Density-matrix conditions for a C₁₂H₁₀ non-Kekulé diradical with two squares in the Hubbard model

The molecule is C₁₂H₁₀, with the SMILES [CH2]C(=C)C1=C2C=C(C([CH2])=C)C2=C1. Its 12 carbons, numbered in that order, have one π orbital each, and the 13 bonds are 1–2–3, 4–5–6–7–8–9, 11–12, 2–4, 4–12, 5–11, 7–11 and 8–10. The Hamiltonian is H = −t Σ hᵢⱼ + U Σ nᵢ↑nᵢ↓, where hᵢⱼ = Σσ (c†ᵢσ cⱼσ + h.c.) hops along a bond. Here t = 1 and U = 4, so energies are in units of t.

We bound E₀, the lowest energy of this finite lattice model with 12 π electrons and any spin, by minimizing ⟨H⟩ under conditions that every two-electron density matrix obeys. The dual solutions are verified in interval arithmetic.

Bounds are rounded outwards (lower ones down, upper ones up, after a tiny safety margin that can shift even round values). Gaps, gains and their percentages come from the printed numbers.

The Hückel levels are ±2.573, ±1.872, ±1.453, ±0.796, ±0.359 and 0 (twice), so 12 free electrons leave an open shell, with two in the two orbitals at 0. The best determinant found, which breaks spin symmetry with |n↑ − n↓| up to 0.89, gives E₀ ≤ −5.751 and a Lanczos vector of spin 0 over 853,776 determinants gives E₀ ≤ −6.687, a correlation energy of 0.936.

Averaged over spin rotations and the eight permutations of the atoms that preserve H, the one- and two-electron density matrices have 1525 distinct entries, which fix ⟨H⟩ and are tied by ⟨Σnᵢ⟩ = 12 and ⟨c†c(Σnᵢ − 12)⟩ = 0. Condition D asks for ⟨A†A⟩ ≥ 0 for every combination A of products cc, which gives blocks of 78 singlet and 66 triplet pairs. Alone, it lets all 66 electron pairs take the ground state of two electrons with the one-body terms divided by 11. That energy is at least −0.4196 for a singlet and −0.4041 for a triplet, so E₀ ≥ 66×(−0.4196) = −27.6936. This puts 10.27 electrons in one orbital.

Q does the same for c†c†, and G for c†c less a constant, with 144 charge and 144 spin operators. T1 and T2 ask for ⟨A†A + AA†⟩ ≥ 0 with A made of ccc or of c†cc, in which three-electron terms cancel. Here their terms lie on at most two atoms or on one of the 20 connected triples. Symmetry splits the blocks further.

conditions | largest block | seconds | E₀ ≥ | gap/correlation energy
DQ | 32 | 2.6 | −9.845 | 337%
DG | 52 | 9.4 | −7.293 | 65%
DQG | 52 | 11 | −7.215 | 56%
DQG + T1 | 64 | 14 | −7.057 | 40%
DQG + T2 terms within a bond | 52 | 12 | −7.215 | 56%
DQG + T2 terms on any two atoms | 146 | 17 | −7.046 | 38%
DQG + T1 + T2 | 197 | 33 | −6.924 | 25%

The optima found violate the missing conditions by these lowest eigenvalues, for A with a unit vector of coefficients over distinct products of spin orbitals.

optimum | Q (singlet, triplet) | G (charge, spin) | T1 (spin ½, 3/2) | T2 (spin ½, 3/2)
D | −4.6, −4.6 | −15, −51 | −4.1, −3.2 | −28, −27
DQ | imposed | −0.91, −0.83 | −0.13, −0.064 | −0.87, −0.70
DG | −0.064, −0.012 | imposed | −0.052, −0.029 | −0.074, −0.032
DQG | imposed | imposed | −0.019, −0.028 | −0.035, −0.036
DQG + T1 | imposed | imposed | imposed | −0.027, −0.023

A most violated T2 operator at the DQG optimum has 0%, 17% and 83% of its weight on one, two and three atoms. Of the 0.291 that T1 and T2 gain together, T1 alone brings 54% and T2 within bonds 0%. Taking one block out of DQG lowers its unrounded bound by 0.420 for G's spin block, 0.186 for G's charge block, 0.073 for D's singlets and 0.073 for Q's singlets, and by under 0.001 for D's triplets or Q's triplets. Some of the uncertified optimal moments compare with the symmetry-averaged trial state's as follows.

moment | DQ | DQG | all five | trial state
⟨n₁↑n₁↓⟩ | 0.035 | 0.052 | 0.054 | 0.056
⟨n₂↑n₂↓⟩ | 0.059 | 0.111 | 0.121 | 0.120
⟨n₄↑n₄↓⟩ | 0.055 | 0.097 | 0.110 | 0.113
⟨n₅↑n₅↓⟩ | 0.052 | 0.090 | 0.100 | 0.104
⟨n₆↑n₆↓⟩ | 0.052 | 0.085 | 0.090 | 0.094
⟨h₁₂⟩ | 1.138 | 0.970 | 0.970 | 0.983
⟨h₂₄⟩ | 0.615 | 0.760 | 0.751 | 0.676
⟨h₄₅⟩ | 1.083 | 0.838 | 0.870 | 0.867
⟨h₄,₁₂⟩ | 0.823 | 0.825 | 0.826 | 0.828
⟨h₅₆⟩ | 1.214 | 0.967 | 0.971 | 0.978
⟨S₁·S₂⟩ | −0.916 | −0.361 | −0.345 | −0.342
⟨S₂·S₄⟩ | −0.251 | −0.201 | −0.172 | −0.147
⟨S₄·S₅⟩ | −0.764 | −0.254 | −0.277 | −0.282
⟨S₄·S₁₂⟩ | −0.439 | −0.241 | −0.251 | −0.266
natural occupation 5 | 1.792 | 1.422 | 1.422 | 1.443
natural occupation 6 | 1.000 | 1.000 | 1.000 | 1.000
natural occupation 7 | 1.000 | 1.000 | 1.000 | 1.000
natural occupation 8 | 0.208 | 0.578 | 0.578 | 0.557

As U varies, the first three rungs give these lower bounds.

U | best determinant | trial spin | E₀ ≤ | DQ | DG | DQG | last gap/correlation energy
−4 | −29.751 | 0 | −30.687 | −264.001 | −31.357 | −31.215 | 56%
1 | −11.398 | 0 | −11.597 | −12.332 | −11.686 | −11.667 | 35%
2 | −8.944 | 0 | −9.552 | −11.268 | −9.828 | −9.774 | 37%
4 | −5.751 | 0 | −6.687 | −9.845 | −7.293 | −7.215 | 56%
8 | −3.144 | 0 | −3.941 | −8.111 | −4.687 | −4.627 | 86%
16 | −1.611 | 0 | −2.095 | −6.206 | −2.680 | −2.654 | 115%